How low can the lattice energy of rigid-ion ScVO₄ be, over all crystal structures?

Ions are modelled as classical hard spheres with central point charges: Sc³⁺ of radius 0.75 Å, V⁵⁺ of radius 0.45 Å and O²⁻ of radius 1.4 Å. Two ions that don't overlap have the energy Z_i Z_j/r, with r in Å, so the unit is e²/(4πε₀ Å), about 14.4 eV. The radii only define a model, which needn't reproduce a real compound. Bound E₀, the infimum of the Ewald energy per formula unit over all periodic arrangements with the composition ScVO₄, at any density and with any cell.

Bounds are rounded outwards (lower ones down, upper ones up). Gaps come from the printed bounds.

Onsager spreads each charge over its ion's surface. By Newton's theorem no pair energy changes, and the total with the self-energies Z²/(2R) is a nonnegative field energy. So E₀ ≥ −(9/0.75 + 25/0.45 + 16/1.4)/2 ≈ −(12 + 55.5556 + 11.4286)/2 ≥ −39.5. Shells of like sign may overlap, since that only lowers their repulsion. So the cations' shells can grow by δ if the anions' shrink by δ. The best δ solves 9/(0.75 + δ)² + 25/(0.45 + δ)² = 16/(1.4 − δ)², and δ = 0.62 gives E₀ ≥ −(9/1.37 + 25/1.07 + 16/0.78)/2 ≈ −(6.5693 + 23.3645 + 20.5128)/2 ≥ −25.23.

The contact distances are Sc–Sc 1.5, Sc–V 1.2, Sc–O 2.15, V–V 0.9, V–O 1.85, O–O 2.8, and the radius ratios are 0.54 and 0.32. Each structure type (or its antitype) below has its free parameters tuned within a range and is shrunk until ions touch. Only the nearest shells are listed.
type | O around Sc | O around V | touching, to 0.5% | volume (Å³) | E, at most
zircon (c/a = 0.98) | 4 at 2.15, 4 at 2.62 | 4 at 1.85, 4 at 3.59 | Sc–O, V–O, O–O | 83.5 | −18.85
TlAlF₄ (c/a = 1.71) | 8 at 3.13, 8 at 3.92 | 6 at 1.98, 16 at 4.43 | O–O | 106 | −17.88
The first is I4₁/amd (origin choice 1) with a = 6.988 and c/a = 0.979, Sc at (0, 0, 0), V at (0, 0, 1/2), O at (0, 0.201, 0.324).
The zircon type lies 6.38 above the better smearing bound. No shells overlap in it, so all of that is field energy.

More generally, replace each pair energy by a smooth h_ij(r) that is no larger beyond contact. If the matrix of Fourier transforms ĥ_ij(k) is positive semidefinite, the sum of h over all pairs and self-pairs is a sum of squares over k, so E₀ ≥ −[h_ScSc(0) + h_VV(0) + 4h_OO(0)]/2. A semidefinite program takes h_ij as a Gaussian-smoothed pair energy plus a polynomial in r² times a Gaussian, and interval arithmetic verifies it. Its dual is the relaxed optimum, a set of neighbour shells (uncertified, and counted only above 0.02 neighbours) that no crystal need have. Gaps are relative to the best lattice energy found.
method | O touching Sc | O touching V | h_ScSc(0), h_VV(0), h_OO(0) | lower bound | gap | seconds (per Gaussian width)
ionic radii | – | – | 12.000, 55.556, 2.857 | −39.5 | 110% | –
shifted radii | – | – | 6.569, 23.364, 5.128 | −25.23 | 34% | –
degree 3 | 5.13 | 7.8 | 5.082, 17.034, 5.149 | −21.36 | 13% | 0.5
degree 7 | 4.02 | 6.96 | 5.001, 16.671, 4.956 | −20.75 | 10% | 1.9
degree 15 | 3.99 | 6.89 | 4.997, 16.659, 4.940 | −20.71 | 9.9% | 1.9
degree 23 | 3.99 | 6.89 | 4.998, 16.661, 4.939 | −20.71 | 9.9% | 3.4
So −20.71 ≤ E₀ ≤ −18.85.

nearest shells | relaxed optimum | zircon type
Sc around Sc | 5.68 at 3.98, 3.01 at 4.84 | 4 at 3.89, 8 at 6.01
V around Sc | 2.7 at 3.69, 2.55 at 6.54 | 2 at 3.42, 4 at 3.89
O around Sc | 3.99 at 2.15, 12.2 at 4.03 | 4 at 2.15, 4 at 2.62
V around V | 8.6 at 3.41, 4.3 at 4.17 | 4 at 3.89, 8 at 6.01
O around V | 6.89 at 1.85, 25.4 at 3.73 | 4 at 1.85, 4 at 3.59
O around O | 12.4 at 2.80, 12.1 at 4.24 | 2 at 2.81, 4 at 3.04
Without the hard cores between like charges, the bound falls to −22.60, and the optimum has O–O pairs at 2.07.